A quantum dot of 13 unit cubes in two layers

Layer 1:
· · · ·
A B · ·
C D E F
G · · ·

Layer 2:
· H · ·
· I · ·
J K · ·
L M · ·

Layers are stacked along z, with x to the right and y up the page. Bound the lowest eigenvalue λ of the continuum −∇² in the union of A to M, with ψ = 0 on its surface. How is the kinetic energy shared between the directions?

Bounds, including the ranges in percent, are rounded outwards (lower ones down, upper ones up). Gaps and those ranges come from the printed bounds.

Enlarging the dot lowers λ, so the enclosing 4×4×2 box gives λ ≥ π²(1/16 + 1/16 + 1/4) ≥ 3.701. The ball of the same volume 13, with a radius just under 1.4587, lies lower too (Faber–Krahn), so λ ≥ π²/1.4587² ≥ 4.638. Along a wall-to-wall chord of length ℓ, the kinetic energy is at least π²/ℓ² per unit probability. Summed over the axis-parallel chords through a point, 1/ℓ² is 1/16 + 1/9 + 1/4 = 61/144 in C; 1/16 + 1/4 + 1/4 = 9/16 in D and K; 1/4 + 1/4 + 1/4 = 3/4 in B, J and L; 1/16 + 1/4 + 1 = 21/16 in I and M; 1/9 + 1/4 + 1 = 49/36 in A and G; 1/16 + 1 + 1 = 33/16 in E, F and H. So λ ≥ 61π²/144 ≥ 4.180.

A plane section, which costs at least its own lowest level (certified separately), can replace two of the chords. Each cube then pays for its section and for the chord normal to it.

normal | sections and their lower bounds | a cheapest cube | λ ≥
x | BDHIKM 4.48; ACGJL 4.69; E, F 19.73 | D: 4.48 + π²/16 | 5.09
y | CDEFJK 4.69; ABI, GLM 9.58; H 19.73 | K: 4.69 + π²/16 | 5.30
z | ABCDEFG 4.47; HIJKLM 4.69 | B: 4.47 + π²/4 | 6.93

The inscribed 2×2×1 box ABCD gives λ ≤ 3π²/2 ≤ 14.81. A better trial state mixes the normalized ground states of four boxes, each extended by zero: u₁ on ABCD (2×2×1, level 14.81), u₂ on BDIK (1×2×2, level 14.81), u₃ on CDJK (2×1×2, level 14.81) and u₄ on CGJL (1×2×2, level 14.81). Where they overlap, (∫uᵢuⱼ, ∫∇uᵢ·∇uⱼ) is (0.360, 2.67) for u₁u₂, u₁u₃, u₂u₃ and u₃u₄; (0.114, 0.283) for u₁u₄. These are rounded to the safe side, and ψ = 9u₁ + 8u₂ + 10u₃ + 7u₄ has ∫ψ² ≥ 533.004 and ∫|∇ψ|² ≤ 6055.878, so λ ≤ 11.37.

Hersch's method gives each shared face its own number p, and adds p∫ψ² over that face to the energy on one side and −p∫ψ² on the other, which changes nothing in total. Each cube then separates into intervals with these Robin coefficients at their ends (∞ at walls), and λ is at least the lowest cube's level. The table gives each interval's two coefficients and its ground state, with rounded constants and coordinates measured within the cube, and adds up the exact levels, each rounded down.

cube | x ends: ground state | y | z | level ≥
A | (∞, −1.1): sinh(0.553x) | (−1.4, ∞): sinh(1.14(1−y)) | (∞, ∞): sin(πz) | −0.31 − 1.31 + 9.86 = 8.24
B | (1.1, ∞): sin(2.06(1−x)) | (−1.1, ∞): sinh(0.553(1−y)) | (∞, 0.9): sin(1.99z) | 4.24 − 0.31 + 3.97 = 7.90
C | (∞, 0.1): sin(1.63x) | (1.5, 1.4): cos(1.52y − 0.78) | (∞, 0.3): sin(1.74z) | 2.66 + 2.31 + 3.03 = 8.00
D | (−0.1, 3.4): sin(1.16(1−x) + 0.33) | (∞, 1.1): sin(2.06y) | (∞, 0): sin(πz/2) | 1.33 + 4.24 + 2.46 = 8.03
E | (−3.4, 3.4): exp(−3.4x) | (∞, ∞): sin(πy) | (∞, ∞): sin(πz) | −11.56 + 9.86 + 9.86 = 8.16
F | (−3.4, ∞): sinh(3.39(1−x)) | (∞, ∞): sin(πy) | (∞, ∞): sin(πz) | −11.51 + 9.86 + 9.86 = 8.21
G | (∞, ∞): sin(πx) | (∞, −1.5): sinh(1.29y) | (∞, −1.1): sinh(0.553z) | 9.86 − 1.66 − 0.31 = 7.89
H | (∞, ∞): sin(πx) | (−3.4, ∞): sinh(3.39(1−y)) | (∞, ∞): sin(πz) | 9.86 − 11.51 + 9.86 = 8.21
I | (∞, ∞): sin(πx) | (−1.5, 3.4): sinh(1.43(1−y) + 0.45) | (−0.9, ∞): sin(0.542(1−z)) | 9.86 − 2.06 + 0.29 = 8.09
J | (∞, −0.3): sin(1.35x) | (1.1, ∞): sin(2.06(1−y)) | (−0.3, ∞): sin(1.35(1−z)) | 1.82 + 4.24 + 1.82 = 7.88
K | (0.3, ∞): sin(1.74(1−x)) | (1.6, 1.5): cos(1.56y − 0.80) | (0, ∞): cos(πz/2) | 3.03 + 2.44 + 2.46 = 7.93
L | (∞, 0.9): sin(1.99x) | (∞, −1.1): sinh(0.553y) | (1.1, ∞): sin(2.06(1−z)) | 3.97 − 0.31 + 4.24 = 7.90
M | (−0.9, ∞): sin(0.542(1−x)) | (∞, −1.6): sinh(1.43y) | (∞, ∞): sin(πz) | 0.29 − 2.04 + 9.86 = 8.11

Hence λ ≥ 7.88, set by J, which beats the planes' 6.93. Subdividing tightens this. Each row below uses the optimal p on its grid for the lower bound, and Rayleigh–Ritz with piecewise triquadratic functions for the upper one. Graded parts grow as 1:3:5 from both ends.

parts per side | numbers p | functions | lower | upper | gap/upper | time
1 | 17 | 35 | 7.99 | 9.52 | 16% | 20 ms
2 equal | 224 | 519 | 8.37 | 9.26 | 9.6% | 60 ms
4 equal | 2144 | 5327 | 8.72 | 9.17 | 4.9% | 0.5 s
4 graded | 2144 | 5327 | 8.83 | 9.14 | 3.4% | 0.4 s
6 graded | 7632 | 19415 | 8.95 | 9.12 | 1.9% | 3.9 s

Let T be the ground state's kinetic energy along one axis. Multiplying that term by t is the same as dividing lengths along the axis by √t, and the new level is at most 9.12 + (t − 1)T.

axis | t | lower | upper | hence
x | 0.64 | 7.65 | 7.92 | T ≤ 4.09
x | 1.44 | 10.07 | 10.41 | T ≥ 2.15
y | 0.64 | 7.81 | 8.05 | T ≤ 3.64
y | 1.44 | 9.87 | 10.24 | T ≥ 1.70
z | 0.64 | 7.59 | 7.87 | T ≤ 4.25
z | 1.44 | 10.18 | 10.51 | T ≥ 2.40

With 8.95 ≤ λ ≤ 9.12, T is 23% to 46% of λ along x (the best trial state has 34.1%), 18% to 41% of λ along y (the best trial state has 29.7%) and 26% to 48% of λ along z (the best trial state has 36.2%).